Bottom of the lowest band, from local energies, in an orthorhombic lattice with space group Pbam

A particle in the infinite continuum has H = −∇² + V, where

V = −2.5 C₁ + 4 C₂ + 1.5 C₃
C₁ = cos z
C₂ = cos x cos y cos z
C₃ = sin 2x sin y

The coordinates are the phases bᵢ·r of the cell's reciprocal basis, so ∇² = ∂x² + 1.5∂y² + 2∂z², with energies in units of ħ²b₁²/2m. Reciprocal vectors G = (h, j, l) have integer entries, and |G|² = h² + 1.5j² + 2l². Bound the least energy E₀, which is measured from V's mean.

Bounds are rounded outwards (lower ones down, upper ones up). Percentages come from the printed numbers.

Term by term V ≥ −(2.5×1 + 4×1 + 1.5×1) = −8, and subdividing the cell proves V ≥ v = −6.51. To improve on E₀ ≥ −6.51, write H = (∇ + ∇S)†·(∇ + ∇S) + ε, with S real and periodic. Here ε = V + ∇²S − |∇S|² is the local energy of exp(−S). The first term is nonnegative and annihilates exp(−S), so min ε ≤ E₀ ≤ max ε (Barta).

Build S from C₁, C₂ and C₃. Each symmetrized wave C below has −∇²C = tC, so its coefficient in ∇Cᵢ·∇Cⱼ is that in CᵢCⱼ times (tᵢ + tⱼ − t)/2.

wave | t | size at most
C₁ | 2 | 1
C₂ | 4.5 | 1
C₃ | 5.5 | 1
C₄ = cos x cos y | 2.5 | 1
C₅ = cos 2x | 4 | 1
C₆ = cos 2y | 6 | 1
C₇ = sin 2x sin y cos z | 7.5 | 1
C₈ = cos 2z | 8 | 1
C₉ = sin x sin 2y cos z | 9 | 1
C₁₀ = cos 2x cos 2y | 10 | 1
C₁₁ = cos x cos y cos 2z | 10.5 | 1
C₁₂ = cos 2x cos 2z | 12 | 1
C₁₃ = cos 2y cos 2z | 14 | 1
C₁₄ = cos 4x | 16 | 1
C₁₅ = sin 3x sin 2y cos z | 17 | 1
C₁₆ = cos 2x cos 2y cos 2z | 18 | 1
C₁₇ = cos 4x cos 2y | 22 | 1

C₁² = 1/2 + (1/2) C₈, so |∇C₁|² = 1 − C₈
C₁C₂ = (1/2) C₄ + (1/2) C₁₁, so ∇C₁·∇C₂ = C₄ − C₁₁
C₁C₃ = C₇, so ∇C₁·∇C₃ = 0
C₂² = 1/8 + (1/8) C₅ + (1/8) C₆ + (1/8) C₈ + (1/8) C₁₀ + (1/8) C₁₂ + (1/8) C₁₃ + (1/8) C₁₆, so |∇C₂|² = 9/16 + (5/16) C₅ + (3/16) C₆ + (1/16) C₈ − (1/16) C₁₀ − (3/16) C₁₂ − (5/16) C₁₃ − (9/16) C₁₆
C₂C₃ = (1/4) C₉ + (1/4) C₁₅, so ∇C₂·∇C₃ = (1/8) C₉ − (7/8) C₁₅
C₃² = 1/4 − (1/4) C₆ − (1/4) C₁₄ + (1/4) C₁₇, so |∇C₃|² = 11/8 − (5/8) C₆ + (5/8) C₁₄ − (11/8) C₁₇

For S = s₁C₁ + s₂C₂ + s₃C₃, ε has mean −s₁² − 0.5625 s₂² − 1.375 s₃², and its terms include C₁ times −2.5 − 2 s₁, C₂ times 4 − 4.5 s₂ and C₃ times 1.5 − 5.5 s₃.

The coefficients −1.25, 8/9 and 3/11 would make ∇²S cancel V. Tuned for a term-by-term estimate, S = 0.88 C₂ + 0.27 C₃ gives
ε = −0.5358375 − 2.5 C₁ + 0.04 C₂ + 0.015 C₃ − 0.242 C₅ − 0.0996375 C₆ − 0.0484 C₈ − 0.0594 C₉ + 0.0484 C₁₀ + 0.1452 C₁₂ + 0.242 C₁₃ − 0.0455625 C₁₄ + 0.4158 C₁₅ + 0.4356 C₁₆ + 0.1002375 C₁₇.
The waves add up to at most 4.438 in size, so E₀ ≥ −4.98.

Tuned for the true minimum, S = −0.32 C₁ + 0.71 C₂ + 0.2 C₃ gives
ε = −0.44095625 − 1.86 C₁ + 0.805 C₂ + 0.4 C₃ + 0.4544 C₄ − 0.15753125 C₅ − 0.06951875 C₆ + 0.07089375 C₈ − 0.0355 C₉ + 0.03150625 C₁₀ − 0.4544 C₁₁ + 0.09451875 C₁₂ + 0.15753125 C₁₃ − 0.025 C₁₄ + 0.2485 C₁₅ + 0.28355625 C₁₆ + 0.055 C₁₇.
At (0, π/2, 0), ε ≈ −2.78, and subdivision proves −2.97 ≤ ε ≤ 2.7 everywhere.

Since min ε is concave in S, it can be maximized numerically, and then proved by subdivision. The listed waves join S in order of their terms' sizes in the last ε above. The shortfall is measured from the upper end of −1.9171 ≤ E₀ ≤ −1.9170, which Ritz's method and a Schur complement give in 574 fully symmetric functions (the ground state is positive, so it has that symmetry).

waves in S | rounded coefficients of C₁, C₂, C₃ | E₀ ≥ | relative shortfall | time
C₁, C₂ and C₃ | −0.32, 0.72, 0.21 | −2.97 | 55% | 58 ms
+ C₄, C₁₁ | −0.84, 0.57, 0.19 | −2.43 | 27% | 0.3 s
+ C₅, C₁₅, C₁₆ | −0.79, 0.64, 0.22 | −2.33 | 22% | 0.7 s
+ C₆, C₈, C₁₂, C₁₃, C₁₇ | −0.88, 0.56, 0.22 | −2.24 | 17% | 4.8 s
+ C₇, C₉, C₁₀, C₁₄ | −0.83, 0.56, 0.22 | −2.13 | 11% | 0.7 s
+ 17 more from the previous row's ε | −1.0, 0.55, 0.26 | −1.983 | 3.4% | 1.5 s

Second-order perturbation theory gives −2.5²×(1/2)/2 − 4²×(1/8)/4.5 − 1.5²×(1/4)/5.5 ≈ −2.109, which is provably too low, by about 10% of |E₀|.

Scale V by λ, and compare the first row's bound and relative shortfall with those of the Schur complement on the 6 functions of least t, which lowers λV among the rest to a floor proved afresh for each λ. Barta's bounds use the unrounded coefficients.

λ | E₀ at most | floor of λV | rounded coefficients in S | Barta | Schur
0.25 | −0.13163 | −1.63 | −0.18, 0.23, 0.070 | −0.374 (184%) | −0.13210 (0.36%)
1 | −1.9170 | −6.51 | −0.32, 0.72, 0.21 | −2.97 (55%) | −2.37 (24%)
4 | −15.6 | −26.1 | −0.54, 1.8, 0.47 | −17.5 (12%) | −24.2 (55%)
16 | −82.7 | −105 | −0.96, 3.9, 0.98 | −85.1 (2.9%) | −117.5 (42%)

Barta's bound is the higher only at λ = 4 and 16.